Free energy of the Blume–Capel model on the medial martini lattice

The infinite medial martini lattice has sites A to F in each cell (x,y). The bonds are A–B, A–C, A–E(1,−1), A–F(0,−1), B–C, B–D, B–E, C–D, C–F, D–E, D–F, E–F(−1,0) and their translates, where a bare letter means cell 0. Each site has a spin σ = +1, 0 or −1. The Boltzmann weight has a factor (3/2)^(σᵢσⱼ) for each bond. Z sums these weights on a box of N sites with free boundaries. Bound p = lim (ln Z)/N, which is −βf per site.

Bounds are rounded outwards (lower ones down, upper ones up). Gaps and percentages come from the printed numbers.

Give the states +, 0, − independent probabilities (4/7, 2/7, 1/7) on every site. By Gibbs–Bogoliubov, p is at least any state's entropy plus its mean log weight, here 0.9557 + (18/49) ln(3/2), so p ≥ 1.1046.

Order the sites by y, then x, then letter, and write the weight as a product of one factor W per site, which depends on that site and on a few earlier ones, its shield. Summing over the last site turns its W into a number R(shield), and so on backwards, so each site multiplies Z by between min R and max R. Moving a positive factor from some sites in one W to their translates in another leaves p unchanged, and can make R more even. Each site is numbered 0, and its shield 1, 2, … is the first k of its list, but always includes those before the semicolon, with which it interacts.
A: E(1,−1), F(0,−1); F(−1,0), E(2,−1), F(1,−1), E(3,−1), F(2,−1)
B: A; F(−1,0), E(2,−1), F(1,−1), E(−1,0), F(−2,0), E(3,−1)
C: B, A; F(−1,0), E(2,−1), F(1,−1), E(3,−1), F(2,−1)
D: C, B; F(−1,0), E(2,−1), F(1,−1), E(3,−1), F(2,−1)
E: D, B, F(−1,0); E(−1,0), F(−2,0), C, E(−2,0)
F: D, C; E(2,−1), F(1,−1), E(3,−1), F(2,−1), E
Shield states are listed up to reversing all spins.

With nothing moved, only the sites that interact with site 0 matter.
A: W = (3/2)^(σ₀σ₁ + σ₀σ₂), so R(++) = 9/4 + 1 + 4/9 = 133/36, R(+0) = R(0+) = 3/2 + 1 + 2/3 = 19/6, R(+−) = R(00) = 3.
B: W = (3/2)^(σ₀σ₁), so R(+) = 3/2 + 1 + 2/3 = 19/6, R(0) = 3.
C: W = (3/2)^(σ₀σ₁ + σ₀σ₂), so R(++) = 9/4 + 1 + 4/9 = 133/36, R(+0) = R(0+) = 3/2 + 1 + 2/3 = 19/6, R(+−) = R(00) = 3.
D: W = (3/2)^(σ₀σ₁ + σ₀σ₂), so R(++) = 9/4 + 1 + 4/9 = 133/36, R(+0) = R(0+) = 3/2 + 1 + 2/3 = 19/6, R(+−) = R(00) = 3.
E: W = (3/2)^(σ₀σ₁ + σ₀σ₂ + σ₀σ₃), so R(+++) = 27/8 + 1 + 8/27 = 1009/216, R(++0) = R(+0+) = R(0++) = 9/4 + 1 + 4/9 = 133/36, R(+0−) = R(+−0) = R(0+−) = R(000) = 3, and otherwise R = 19/6.
F: W = (3/2)^(σ₀σ₁ + σ₀σ₂), so R(++) = 9/4 + 1 + 4/9 = 133/36, R(+0) = R(0+) = 3/2 + 1 + 2/3 = 19/6, R(+−) = R(00) = 3.
Hence 3 × 3 × 3 × 3 × 3 × 3 ≤ e^(6p) ≤ 133/36 × 19/6 × 133/36 × 133/36 × 1009/216 × 133/36, and 1.098 ≤ p ≤ 1.321.

At k = 1, move factors from 2 of A to 0 of F; 1 of B to 0 of A; 1 of C to 0 of B; 1 of D to 0 of C; 2 of F to 0 of C; 1,2 of A to 0,3 of E; 1,2 of C to 0,1 of B; 1,2 of D to 0,1 of C and 1,2 of F to 0,1 of D.
A: W = (3/2)^(σ₀σ₁ + σ₀σ₂) · (15/16)^(σ₂²) · (10/9)^(σ₀² − σ₁σ₂), so R(++) = 135/64 + 27/32 + 5/12 = 647/192, R(+0) = 5/3 + 1 + 20/27 = 92/27, R(+−) = 2×125/108 + 25/24 = 725/216, R(0+) = 25/16 + 15/16 + 25/36 = 115/36, R(00) = 2×10/9 + 1 = 29/9.
B: W = (3/2)^(σ₀σ₁) · (9/10)^(−σ₀² + σ₁²) · (8/7)^(σ₀σ₁), so R(+) = 12/7 + 9/10 + 7/12 = 1343/420, R(0) = 2×10/9 + 1 = 29/9.
C: W = (3/2)^(σ₀σ₁ + σ₀σ₂) · (9/10)^(σ₁²) · (12/11)^(σ₀²) · (17/16)^(σ₀²) · (7/8)^(−σ₀σ₁ + σ₁σ₂), so R(++) = 2.347 + 0.788 + 0.355 = 3.490, R(+0) = 1.788 + 0.900 + 0.609 = 3.297, R(+−) = 1.3625 + 1.0286 + 1.0432 ≈ 3.434, R(0+) = 1.7386 + 1 + 0.7727 ≈ 3.511, R(00) = 2×1.159 + 1 = 3.318.
D: W = (3/2)^(σ₀σ₁ + σ₀σ₂) · (11/12)^(σ₁²) · (7/8)^(σ₁σ₂) · (9/8)^(σ₀σ₁), so R(++) = 2.030 + 0.802 + 0.317 = 3.149, R(+0) = 1.547 + 0.917 + 0.543 = 3.007, R(+−) = 1.1786 + 1.0476 + 0.9312 ≈ 3.157, R(0+) = 1.500 + 1 + 0.667 = 3.167, R(00) = 3 = 3.000.
E: W = (3/2)^(σ₀σ₁ + σ₀σ₂ + σ₀σ₃) · (10/9)^(σ₀σ₃), so R(+++) = 15/4 + 1 + 4/15 = 301/60, R(++0) = 133/36, R(++−) = 1669/540, R(+0+) = R(0++) = 39/10, R(+00) = R(0+0) = 19/6, R(+0−) = R(0+−) = 271/90, R(+−+) = R(+−−) = R(00+) = 49/15, R(+−0) = R(000) = 3.
F: W = (3/2)^(σ₀σ₁ + σ₀σ₂) · (16/15)^(σ₀²) · (16/17)^(σ₂²) · (8/9)^(σ₁σ₂), so R(++) = 2.0078 + 0.8366 + 0.3966 = 3.241, R(+0) = 1.600 + 1 + 0.711 = 3.311, R(+−) = 2×1.1294 + 1.0588 ≈ 3.318, R(0+) = 1.506 + 0.941 + 0.669 = 3.116, R(00) = 2×1.0667 + 1 ≈ 3.133.
Hence, rounding outwards, 115/36 × 1343/420 × 3.296 × 3.000 × 3 × 3.116 ≤ e^(6p) ≤ 92/27 × 29/9 × 3.512 × 3.167 × 301/60 × 3.318, and 1.141 ≤ p ≤ 1.270.

Next, arbitrary moved factors are optimized for each side separately, the lower one by a local search. The upper bound is then the Markov entropy decomposition, which replaces the entropy per site by that of a site given its shield. Gaps are relative to Δ = p − 1.0986, the gain over uniformly random states, which is 0.0978 at the midpoint of the best bounds.
k | shield states | p ≥ | p ≤ | gap/Δ | time
1 | 36 | 1.170 | 1.219 | 50% | 0.2 s
2 | 39 | 1.176 | 1.216 | 41% | 0.2 s
3 | 84 | 1.1931 | 1.1997 | 6.7% | 0.3 s
4 | 246 | 1.1952 | 1.1976 | 2.5% | 0.7 s
5 | 732 | 1.19608 | 1.19666 | 0.59% | 3 s
6 | 2,190 | 1.19612 | 1.19661 | 0.50% | 18 s
7 | 6,564 | 1.19622 | 1.19655 | 0.34% | 31 s

The Bethe approximation, 1.1753, lies 21% of Δ below the best lower bound. At k = 4, the upper bound is 1.321 with nothing moved, 1.2610 with one-site factors, 1.1987 with pairs and 1.1976 with triples, as with all factors.

The local distribution that attains the k = 7 upper bound has, uncertified, ⟨σᵢσⱼ⟩ = 0.285 and ⟨σᵢ²⟩ = 0.735, against 0.184 and 0.714 in the product state. With an added weight w^(σᵢ²) for each site, w = 20/21 gives p ≤ 1.16096 and w = 21/20 gives p ≤ 1.23266. As p is convex in ln w, with slope ⟨σᵢ²⟩, chords to p ≥ 1.19622 prove 0.722 ≤ ⟨σᵢ²⟩ ≤ 0.747, averaged over sites.